22 + 10 unequal charges on the sphere S² with the logarithmic repulsion −ln r

32 classical particles lie on the unit sphere in ℝ³: 22 of kind A with charge q = 1 and 10 of kind B with charge q = 10. A pair at chord distance r has the energy qq′ times −ln r. Enclose the lowest total energy E₀.

Bounds are rounded outwards (lower ones down, upper ones up). Unless stated otherwise, gaps come from the printed bounds.

With t = x·y = 1 − r²/2, two unit charges have f(t) = −½ ln(2 − 2t). The zonal polynomials of S² are P₁ = t, P₂ = (3t² − 1)/2, P₃ = (5t³ − 3t)/2, P₄ = (35t⁴ − 30t² + 3)/8, … By the addition theorem, Σ_ij z_i z_j P_k(t_ij) ≥ 0 for any weights z.

First take z = q. Then any h = Σ c_k P_k ≤ f with c₁, c₂, … ≥ 0 gives E₀ ≥ [14884c₀ − 1022h(1)]/2, as Σq = 122 and Σq² = 1022. That is the Delsarte–Yudin problem for M = 7442/511 ≈ 14.564 equal particles. If their low multipoles vanished, a particle's partners would have Σ t^j = M⟨t^j⟩ − 1, with the uniform average ⟨t^j⟩, that is −1, 3.8545, −1, 1.9127, −1, 1.0805, … The best h of degree m touches f at the nodes t of their Gauss or Radau rule, with weights w, and proves 511 Σ w f. The table uses the unrounded t and w.
m | t (w) | f(t) | lower bound
1 | −0.074 (13.56) | −0.3821 | −2649
2 | −1 (3.33), 0.227 (10.24) | −0.6931, −0.2177 | −2317
3 | −0.623 (6.51), 0.434 (7.05) | −0.5887, −0.06224 | −2183.7
4 | −1 (1.37), −0.391 (6.49), 0.511 (5.7) | −0.6931, −0.5117, 0.01120 | −2151.1
5 | −0.843 (2.89), −0.237 (5.58), 0.541 (5.1) | −0.6524, −0.4527, 0.04237 | −2143.3

A single h touches f at the same t for all pairs, whatever their charges. Instead give pairs of the kinds a and b their own h_ab = c_ab + Σ G_k[a, b] P_k ≤ f. If the matrices G_k are positive semidefinite, each multipole term T_k = ½ Σ_ij q_i q_j G_k[a_i, a_j] P_k(t_ij) is nonnegative, and E is a constant plus Σ_pairs qq′(f − h_ab) + Σ T_k. A certificate of degree 4, checked in interval arithmetic, is
h_AA = −0.23364 + 0.6883 P₁ + 0.3174 P₂ + 0.1827 P₃ + 0.094 P₄
h_AB = −0.23164 + 0.6534 P₁ + 0.271 P₂ + 0.1198 P₃ + 0.0406 P₄
h_BB = −0.24085 + 0.6203 P₁ + 0.2314 P₂ + 0.0823 P₃ + 0.0189 P₄
The G_k pass an exact positivity test, with determinants 2.1×10⁻⁵, 5.4×10⁻⁶, 0.00068, 0.00013. The constant is qq′c_ab for each pair, less ½q² Σ_k G_k[a, a] for each particle:
E₀ ≥ 231 × (−0.23364) + 2200 × (−0.23164) + 4500 × (−0.24085) − 11 × 1.2824 − 500 × 0.9529 = −2137.96024.

Semidefinite programs give the best certificates. The middle columns are the dual optimum's nearest shell with at least 0.05 partners, as t (partners), and are uncertified.
degree | A around A | A around B | B around B | lower bound | seconds
1 | 0.053 (21) | −0.023 (22) | −0.105 (9) | −2646 | 0.05
2 | 0.405 (17.54) | 0.299 (16.11) | 0.178 (6.89) | −2312 | 0.07
4 | 0.769 (13.69) | 0.607 (7.2) | 0.421 (4.39) | −2137.7 | 0.1
7 | 0.892 (6.92) | 0.676 (5.99) | 0.425 (4.24) | −2118.03 | 0.2
10 | 0.923 (4.63) | 0.72 (4.69) | 0.433 (4.05) | −2112.57 | 0.3
16 | 0.942 (2.2) | 0.742 (5.03) | 0.428 (3.67) | −2111.112 | 0.5
24 | 0.942 (1.92) | 0.743 (5.35) | 0.428 (3.46) | −2111.090 | 1.0

The best of 800 numerical descents (point group C1) has its nearest pairs in these ranges (up to four in a row).
pairs | t (partners) | energy of all such pairs
A around A | 0.96 to 0.68 (3.36), 0.62 to −0.95 (17.64) | −45.1338
A around B | 0.76 to 0.71 (5.4), 0.63 to 0.35 (2.2), 0.28 to 0.03 (2), −0.05 to −1 (12.4) | −524.2584
B around B | 0.46 to 0.4 (3), 0.23 to 0.06 (1.8), −0.31 (0.2), −0.38 to −0.44 (0.8) | −1541.2936
So −2111.090 ≤ E₀ ≤ −2110.685. Relative to the correlation energy (the 772.0 saved over random positions), the gap is 4.2% with a single h of degree 5, and with matrices 69% at degree 1, 26% at 2, 3.5% at 4, 0.95% at 7, 0.24% at 10, 0.055% at 16 and 0.052% at 24.

From unrounded values, the last gap comes from f − h on AB pairs (14%), f − h on BB pairs (11%), T₉ (11%), f − h on AA pairs (7%) and other terms, each no larger (57% in all). In the degree-24 certificate, the top eigenvectors of G₁, G₂, …, times the charges, weight a B 9.26, 7.88, 6.03, 3.96, 1.92, 0.17, −1.11, −1.79 times as much as an A, against the charge ratio 10.